Weighted Anderson clusters for a spin-(1, 1, ½) Heisenberg strip with three sites, one square and one hexagon per cell

Each cell n ∈ ℤ has spins aₙ, bₙ and cₙ of lengths 1, 1 and ½ (ħ = 1), and

H = Σₙ [aₙ·bₙ + bₙ·cₙ + 0.5 (aₙ·bₙ₊₁ + bₙ·cₙ₊₁) + cₙ·aₙ₊₂].

Bound the ground-state energy per cell, e, by sharing each coupling among its copies in a finite cluster, equally and then optimally.

Gaps come from the printed, rounded bounds.

If the translates of K add up to H, then e is at least K's lowest level. All bounds are verified and rounded outwards. On the consecutive sites b₁, c₁, a₂, b₂, c₂, a₃, b₃ (written b₁…b₃), equal shares give

K = (1/2) (a₂·b₂ + a₃·b₃ + b₁·c₁ + b₂·c₂ + a₂·b₃ + b₁·c₂) + c₁·a₃.

The lowest sectors of K begin at −3.773 for total spin 0 (21 multiplets), −3.860 for 1 (51), −3.330 for 2 (55) and −2.348 for 3 (39). So e ≥ −3.860.

The lowest multiplet has ⟨a₂·b₂⟩ = −1.44 and ⟨a₃·b₃⟩ = −1.35; ⟨b₁·c₁⟩ = −0.32 and ⟨b₂·c₂⟩ = −0.66. To first order, moving part of a positive coupling to a copy with a higher mean raises the level. Optimizing and rounding gives

K = 0.4 a₂·b₂ + 0.6 a₃·b₃ + 0.6 b₁·c₁ + 0.4 b₂·c₂ + 0.5 a₂·b₃ + 0.5 b₁·c₂ + c₁·a₃.

The lowest sectors of K begin at −3.814 for total spin 0, −3.832 for 1, −3.324 for 2 and −2.327 for 3. So e ≥ −3.832. This cluster's −3.830 in the table below uses the shares before rounding.

Matrix-product states of bond dimension χ give e ≤ −2.693 (χ = 2), −2.923 (χ = 4), −3.075 (χ = 8), −3.218 (χ = 16), −3.262 (χ = 32) and −3.274 (χ = 48). For 6 of the 10 clusters tried, picked by their results, the table has the lower bound with equal shares, that level's total spin, and the bound with optimized shares. A gap is the distance to −3.274 as a fraction of |e| ≈ 3.274.

cluster | spins | states | equal shares | total spin | gap | optimized | gap | time
c₁…c₃ | 7 | 648 | −4.101 | ½ | 25% | −4.050 | 24% | 0.04 s
a₁…a₃ | 7 | 972 | −4.035 | 0 | 23% | −3.996 | 22% | 0.05 s
b₁…b₃ | 7 | 972 | −3.860 | 1 | 18% | −3.830 | 17% | 0.04 s
a₁…b₃ | 8 | 2916 | −3.881 | 0 | 19% | −3.790 | 16% | 0.1 s
a₁…c₃ | 9 | 5832 | −3.826 | ½ | 17% | −3.633 | 11% | 0.3 s
b₁…b₄ | 10 | 17496 | −3.674 | ½ | 12% | −3.529 | 7.8% | 1 s

So −3.529 ≤ e ≤ −3.274. The lower bound comes from the row b₁…b₄, by a separate certificate that is not printed. On a₁…b₃ optimizing gains 0.091. With the rest kept equal, reweighting aₙ·bₙ and bₙ·cₙ alone recovers 99% of the unrounded gain; aₙ·bₙ₊₁ alone, 7% (separate gains need not add up).

On b₁…b₄, the rounded shares below, listed from left to right, prove e ≥ −3.530. This cluster's −3.529 in the table above uses the shares before rounding. At the optimum, some state of the lowest level gives all copies of a term one mean. The means are uncertified.

term | copies' means at equal shares | new shares | common mean at the optimum | trial state
aₙ·bₙ | −1.72, −1.31, −1.54 | 0.16, 0.59, 0.25 | −1.519 | −1.442
bₙ·cₙ | −0.72, −0.16, −0.72 | 0.17, 0.63, 0.2 | −0.584 | −0.592
aₙ·bₙ₊₁ | −1.08, −1.10 | 0.24, 0.26 | −0.940 | −0.811
bₙ·cₙ₊₁ | −0.55, −0.71 | 0.46, 0.04 | −0.614 | −0.401
cₙ·aₙ₊₂ | −0.70, −0.81 | 0.37, 0.63 | −0.649 | −0.635

With coupling J on aₙ·bₙ, bₙ·cₙ and cₙ·aₙ₊₂, the cluster b₁…b₃ has these rounded best shares. The upper bounds use χ ≤ 16.

J | equal-share bound | shares of aₙ·bₙ | bₙ·cₙ | e ≥ | e ≤
0.25 | −1.918 | 0.1, 0.15 | 0.12, 0.13 | −1.917 | −1.433
0.5 | −2.512 | 0.2, 0.3 | 0.28, 0.22 | −2.509 | −1.977
1.5 | −5.297 | 0.55, 0.95 | 0.9, 0.6 | −5.244 | −4.602
2 | −6.784 | 0.75, 1.25 | 1.15, 0.85 | −6.736 | −6.049